Casimir inequalities for the spin-(3/2, ½) Heisenberg cross-coupled ladder

Each cell n ∈ ℤ has spins aₙ and bₙ of lengths 3/2 and ½ (ħ = 1), and

H = Σₙ [2 (aₙ·aₙ₊₁ + bₙ·bₙ₊₁ + aₙ·bₙ₊₁ + bₙ·aₙ₊₁) + aₙ·bₙ].

Bound the ground-state energy per cell, e, in exact rationals by adding angular momenta.

Bounds and percentage ranges are rounded outwards (lower ends down, upper ends up), but a fraction's decimal after ≈ is rounded to the nearest. The gap and percentages come from the printed bounds.

Averaged over n, let x = ⟨aₙ·aₙ₊₁⟩, y = ⟨bₙ·bₙ₊₁⟩, z = ⟨aₙ·bₙ⟩ and u = ⟨aₙ·bₙ₊₁ + bₙ·aₙ₊₁⟩/2, so that e = 2x + 2y + z + 4u. A block here is two groups of spins, with one coupling inside each and one between them. The pairs in a group of total length A add up to [A(A + 1) − Σs(s + 1)]/2, and groups of lengths A ≥ B have a scalar product in [−B(A + 1), AB]. A block's lowest level, averaged over its images under the lattice's symmetries, is a linear inequality on the means, and a linear program combines these.

Single bonds give x ≥ −15/4, y ≥ −3/4, z ≥ −5/4 and u ≥ −5/4, so e ≥ −15/2 − 3/2 − 5/4 − 5 = −61/4 = −15.25.

Blocks of three spins:
- a₂·(a₁ + a₃) ≥ −3/2×(3 + 1), so x ≥ −3 (the last optimum had −15/4).
- (a₁ + b₁ + a₂)² ≥ 3/4 (spin ½ or more) puts its three pairs' sum at or above (3/4 − 2×15/4 − 3/4)/2, so x + z + u ≥ −15/4 (was −25/4).
- With a₂ + b₂ of length 1 or 2, 4 b₁·(a₂ + b₂) + a₂·b₂ is at least −4 − 5/4 = −21/4 or −6 + 3/4 = −21/4, so 4y + z + 4u ≥ −21/4 (was −37/4).
- b₂·(a₁ + a₃) ≥ −½×(3 + 1), so u ≥ −1 (was −5/4).
Then e = (3/2)x + (1/2)(x + z + u) + (1/2)(4y + z + 4u) + (3/2)u ≥ −9/2 − 15/8 − 21/8 − 3/2 = −21/2 = −10.5. An optimal point is x = −3, y = −3/8, z = 1/4, u = −1.

Blocks of four spins:
- With a₂ + b₂ of length 1 or 2, (a₁ + a₃)·(a₂ + b₂) + 2 a₂·b₂ is at least −4 − 5/2 = −13/2 or −8 + 3/2 = −13/2, so x + z + u ≥ −13/4 (was −15/4).
- a₂·(a₁ + b₁ + a₃) ≥ −3/2×(7/2 + 1), so 2x + u ≥ −27/4 (was −7).
- b₂·(a₁ + b₁ + a₃) ≥ −½×(7/2 + 1), so y + 2u ≥ −9/4 (was −19/8).
- b₂·(b₁ + a₃ + b₃) ≥ −½×(5/2 + 1), so 2y + u ≥ −7/4.
Then e = (x + z + u) + (1/2)(2x + u) + (y + 2u) + (1/2)(2y + u) ≥ −13/4 − 27/8 − 9/4 − 7/8 = −39/4 = −9.75. An optimal point is x = −35/12, y = −5/12, z = 7/12, u = −11/12.

Blocks of five spins:
- With a₂ + b₂ of length 1 or 2, 4 (a₂ + b₂)·(a₁ + b₁ + a₃) + 9 a₂·b₂ is at least −18 − 45/4 = −117/4 or −36 + 27/4 = −117/4, so 8x + 4y + 9z + 12u ≥ −117/4 (was −123/4).
- a₂·(a₁ + b₁ + a₃ + b₃) ≥ −3/2×(4 + 1), so x + u ≥ −15/4 (was −23/6).
- b₂·(a₁ + b₁ + a₃ + b₃) ≥ −½×(4 + 1), so y + u ≥ −5/4 (was −4/3).
Then e = (1/9)(8x + 4y + 9z + 12u) + (10/9)(x + u) + (14/9)(y + u) ≥ −13/4 − 25/6 − 35/18 = −337/36 ≈ −9.3611. An optimal point is x = −3, y = −1/2, z = 23/36, u = −3/4.

Blocks of six spins:
- With a₂ + b₂ of length 1 or 2, 2 (a₂ + b₂)·(a₁ + b₁ + a₃ + b₃) + 5 a₂·b₂ is at least −10 − 25/4 = −65/4 or −20 + 15/4 = −65/4, so 4x + 4y + 5z + 8u ≥ −65/4 (was −605/36).
Then e = (1/5)(4x + 4y + 5z + 8u) + (6/5)(x + u) + (6/5)(y + u) ≥ −13/4 − 9/2 − 3/2 = −37/4 = −9.25. An optimal point is x = −11/4, y = −1/4, z = 3/4, u = −1.

All two-group blocks of up to six among seven consecutive spins (ordered a₁, b₁, a₂, …), with 10 unknowns, stay at −37/4.

From above, take products of blocks in which two groups at full length are coupled to their least total spin. The projection theorem gives the moments, and a bond between blocks has their product. Periods of 1, 2, 3 and 4 cells were searched.
- Single spins, repeated every two cells: point a₁, b₁ up and a₂, b₂ down. Then x = −9/4, y = −1/4, z = 3/4 and u = −3/4, so e ≤ −29/4 = −7.25.
- Pairs: nothing lower was found.
- Up to four spins, repeated every four cells: couple a₁ + b₁ + a₃ (spin 7/2) with b₂ to total spin 3, pointing up, so that, for example, ⟨b₁·b₂⟩ = −9/28, ⟨a₁·b₂⟩ = −27/28, ⟨bᶻ₁⟩ = 27/56, ⟨aᶻ₁⟩ = 81/56 and ⟨bᶻ₂⟩ = −3/8; couple a₂ + a₄ + b₄ (spin 7/2) with b₃ to total spin 3, pointing down, so that, for example, ⟨a₂·b₃⟩ = −27/28, ⟨b₃·b₄⟩ = −9/28, ⟨aᶻ₂⟩ = −81/56, ⟨bᶻ₄⟩ = −27/56 and ⟨bᶻ₃⟩ = 3/8. Then x = −6561/3136, y = (−2×9/28 − 9/64 − 729/3136)/4 = −1593/6272, z = (2×3/4 + 2×243/448)/4 = 579/896 and u = (−4×2187/3136 − 4×27/28)/8 = −5211/6272, so e ≤ −6603/896 ≈ −7.3694.

Numerically, weighted clusters of 9 spins certify e ≥ −9.184 (1 s for the best cluster tried), and a matrix-product state of bond dimension 32 certifies e ≤ −8.769 (1 s). The gap between the rational bounds −37/4 and −6603/896 is 1.88, about 21% of |e| ≈ 8.769. By the numerical bounds, the rational lower bound's own error is 3 to 26% of that gap.

The matrix-product state has x = −2.678, y = −0.297, z = 0.750 and u = −0.892 (uncertified). Its excess over −37/4, which includes its own error, is the sum of each inequality's slack times its multiplier:

inequality | slack | multiplier | product
4x + 4y + 5z + 8u ≥ −65/4 | 0.964 | 1/5 | 0.193
x + u ≥ −15/4 | 0.180 | 6/5 | 0.216
y + u ≥ −5/4 | 0.061 | 6/5 | 0.073

These products, from the rounded means, add up to 0.482.

With coupling J on the x, y and u bonds, e = Jx + Jy + z + 2Ju. Other blocks then matter too:
- With a₁ + a₂ + b₂ of length ½, 3/2, 5/2 or 7/2, 3 b₁·(a₁ + a₂ + b₂) + a₁·a₂ + a₁·b₂ + a₂·b₂ is at least −9/4 − 15/4 = −6, −15/4 − 9/4 = −6, −21/4 + 1/4 = −5 or −27/4 + 15/4 = −3, so x + 3y + 4z + 4u ≥ −6.

J | optimal x, y, z, u | e ≥
0 to 1/2 | −25/12, 1/4, −5/4, 1/12 | −5/4 − (5/3)J
1/2 to 4/5 | −19/9, 2/9, −5/36, −1 | −5/36 − (35/9)J
4/5 to 4 | −11/4, −1/4, 3/4, −1 | 3/4 − 5J